Moment hierarchy for the transverse-field Ising ferromagnet on a four-coordinated hexagonal net, J = (−1, −0.6), h = 2.5

Spins 1/2 with Pauli matrices X, Y, Z sit on an infinite four-coordinated hexagonal net. Its 3D cell has six sites (A1 to A6), and A6(0,−1,−1) is A6 shifted by (0,−1,−1) cells. Each cell's twelve bonds form two symmetry classes:
class 1, J₁ = −1: A1–A3, A1–A6(0,−1,−1), A2–A4(−1,−1,0), A2–A5, A3–A5(1,0,0), A4–A6 (making chains)
class 2, J₂ = −0.6: A1–A2, A1–A2(0,0,−1), A3–A4, A3–A4(0,0,−1), A5–A6, A5–A6(0,0,−1) (making chains)
H = Σ J ZᵢZⱼ − h Σ Xᵢ counts each bond once, with h = 2.5. Bound the ground-state energy per site, e.

Bounds and proved ranges are rounded outwards (lower ends down, upper ends up). Gaps and percentages come from the printed numbers.

Let z₁, z₂ be the means of ⟨ZZ⟩ over each class and x that of ⟨X⟩ over the sites. Then e = −z₁ − 0.6 z₂ − 2.5 x. Squares give a first bound. Products are symmetrized, so that anticommuting strings cancel, and a string outside H is bounded by ±1.
Call A1 site 0 and A3, A6(0,−1,−1), A2, A2(0,0,−1) sites 1 to 4, with T₁ = Z₀Z₁+Z₀Z₂, T₂ = Z₀Z₃+Z₀Z₄ and T₃ = X₀. For V = −1.19 + 0.2 T₁ + 0.12 T₂ + T₃,
  0 ≤ V² = 1.4161 − 0.476 T₁ − 0.2856 T₂ − 2.38 T₃ + 0.04 T₁² + 0.048 T₁T₂ + 0.4 T₁T₃ + 0.0144 T₂² + 0.24 T₂T₃ + T₃².
On average T₁ = 2z₁, T₂ = 2z₂, T₃ = x, T₁² ≤ 4, T₁T₂ ≤ 4, T₁T₃ = 0, T₂² ≤ 4, T₂T₃ = 0 and T₃² = 1, so −0.952 z₁ − 0.5712 z₂ − 2.38 x ≥ −2.8257.
Multiplying by 1.05 gives e ≥ −2.96699 + R, with the remainder R = −0.0004 z₁ − 0.00024 z₂ − 0.001 x. Since z₁ ≤ 1, z₂ ≤ 1 and x ≤ 1, R ≥ −0.00164. So e ≥ −2.9687.

Any state bounds e from above. These repeat a unit along the given cell vectors, perhaps with commuting or disjoint gates on top, so that interval arithmetic can evaluate them on the infinite lattice.
optimized unit | repeated by | e ≤
six unentangled spins | (1,0,0) (0,1,0) (0,0,1) | −2.5765
six spins with 12 commuting gates exp(−iθSᶻSᶻ), one a bond, in local axes | (1,0,0) (0,1,0) (0,0,1) | −2.6342
one 16-site and one 8-site cluster | (1,1,−2) (1,0,0) (0,1,2) | −2.6140
one 16-site and one 8-site cluster joined by six 4-site gates | (1,1,−2) (1,0,0) (0,1,2) | −2.6322

The matrix ⟨P†Q⟩ over any list of operators is positive semidefinite in every state. A ground state averaged over symmetries keeps its energy, so entries can be equated under translations and 12 point operations, and many vanish or coincide by spin symmetries and time reversal. Optimizing over the remaining entries, or moments, is a semidefinite program, whose dual certificate is verified in interval arithmetic. The list is centred on A1, with 1 included, and reach is the sum of an operator's sites' distances from the centre, in bonds. For example, with A1, A3, A2, A6(0,−1,−1) as sites 0 to 3, the matrix's real part includes
P \ Q | Z₀ | Z₁ | Z₂ | Z₃ | iY₀
Z₀ | 1 | z₁ | z₂ | z₁ | x
Z₁ | z₁ | 1 | ⟨Z₁Z₂⟩ | ⟨Z₁Z₃⟩ | 0
Z₂ | z₂ | ⟨Z₁Z₂⟩ | 1 | ⟨Z₂Z₃⟩ | 0
Z₃ | z₁ | ⟨Z₁Z₃⟩ | ⟨Z₂Z₃⟩ | 1 | 0
iY₀ | x | 0 | 0 | 0 | 1

rung | operators added (how many) | moments | e ≥ | relative gap to −2.6342 | uncertified z₁, z₂, x | seconds
1 | X, Y, Z to reach 1 (15); H's own bond strings to reach 1 (4) | 25 | −2.7489 | 4.4% | 0.43, 0.39, 0.83 | <0.1
2 | X, Y, Z to reach 2 (51) | 118 | −2.6817 | 1.8% | 0.37, 0.32, 0.85 | <0.1
3 | other Pauli strings on bonds to reach 1 (32) | 244 | −2.6692 | 1.3% | 0.33, 0.28, 0.87 | <0.1
4 | products of spins two steps apart to reach 2 (162) | 1205 | −2.6654 | 1.2% | 0.32, 0.26, 0.88 | 1
5 | three-spin products to reach 2 (162) | 1240 | −2.6647 | 1.2% | 0.31, 0.26, 0.88 | 1
6 | H's own bond strings to reach 5 (52) | 3169 | −2.6642 | 1.1% | 0.31, 0.25, 0.88 | 11
Three-spin products live on connected triples.

Starting from rung 5's −2.6647, each group of operators is either dropped or extended by one shell:
operators | e ≥ if dropped | next reach (how many) | moments | e ≥ if extended
X, Y, Z | −2.6649 | not run | – | –
H's own bond strings | −2.6647 | 3 (16) | 1639 | −2.6644
other Pauli strings on bonds | −2.6650 | not run | – | –
products of spins two steps apart | −2.6662 | not run | – | –
three-spin products | −2.6654 | not run | – | –
Dropping products of spins two steps apart costs most, 0.0015 or 4.9% of that rung's gap. Adding other Pauli strings on bonds gained 0.0125 at first, but only 0.0003 of that is lost by dropping them now.

Rung 6 raises the −2.9687 worked out above to −2.6642, with a separate certificate that isn't printed. So −2.6642 ≤ e ≤ −2.6342, which is 0.0577 to 0.0877 below the unentangled state's −2.5765. Quantum Monte Carlo on 768 sites at temperature 1/10 gives an uncertified −2.6434 ± 0.0009, 69% of the way from the lower bound to the upper. Minimizing and maximizing a mean under rung 5 and e ≤ −2.6342 bounds it too.
symmetry-averaged mean | rung 6, uncertified | best trial state | proved range
z₁ | 0.311 | 0.291 | 0.142 to 0.505
z₂ | 0.253 | 0.238 | 0.066 to 0.474
x | 0.881 | 0.880 | 0.741 to 0.969
ZZ on A1–A5 (2 steps) | 0.201 | not run | −0.010 to 0.448
ZZ on A1–A1(0,0,1) (2 steps) | 0.194 | not run | −0.089 to 0.452
ZZ on A1–A6(0,0,−1) (3 steps) | 0.206 | not run | −0.085 to 0.467
ZZ on A1–A3(0,0,−1) (3 steps) | 0.197 | not run | not run
ZZ on A1–A4(0,−1,0) (4 steps) | 0.222 | not run | not run

At other values of h, rung 5 and a state with commuting gates, its repeating unit and angles chosen afresh for each row, give these bounds, beside the rung's uncertified means:
h | e ≥ | e ≤ | relative gap | z₁ | z₂ | x | ZZ on A1–A5
1 | −1.7585 | −1.7576 | 0.051% | 0.90 | 0.90 | 0.32 | 0.90
1.5 | −1.9637 | −1.9587 | 0.26% | 0.76 | 0.75 | 0.50 | 0.74
2 | −2.2651 | −2.2478 | 0.77% | 0.55 | 0.52 | 0.70 | 0.49
3 | −3.1242 | −3.1086 | 0.50% | 0.20 | 0.14 | 0.94 | 0.08
3.5 | −3.6025 | −3.5941 | 0.23% | 0.16 | 0.11 | 0.97 | 0.05
4.5 | −4.5774 | −4.5741 | 0.072% | 0.12 | 0.07 | 0.98 | 0.02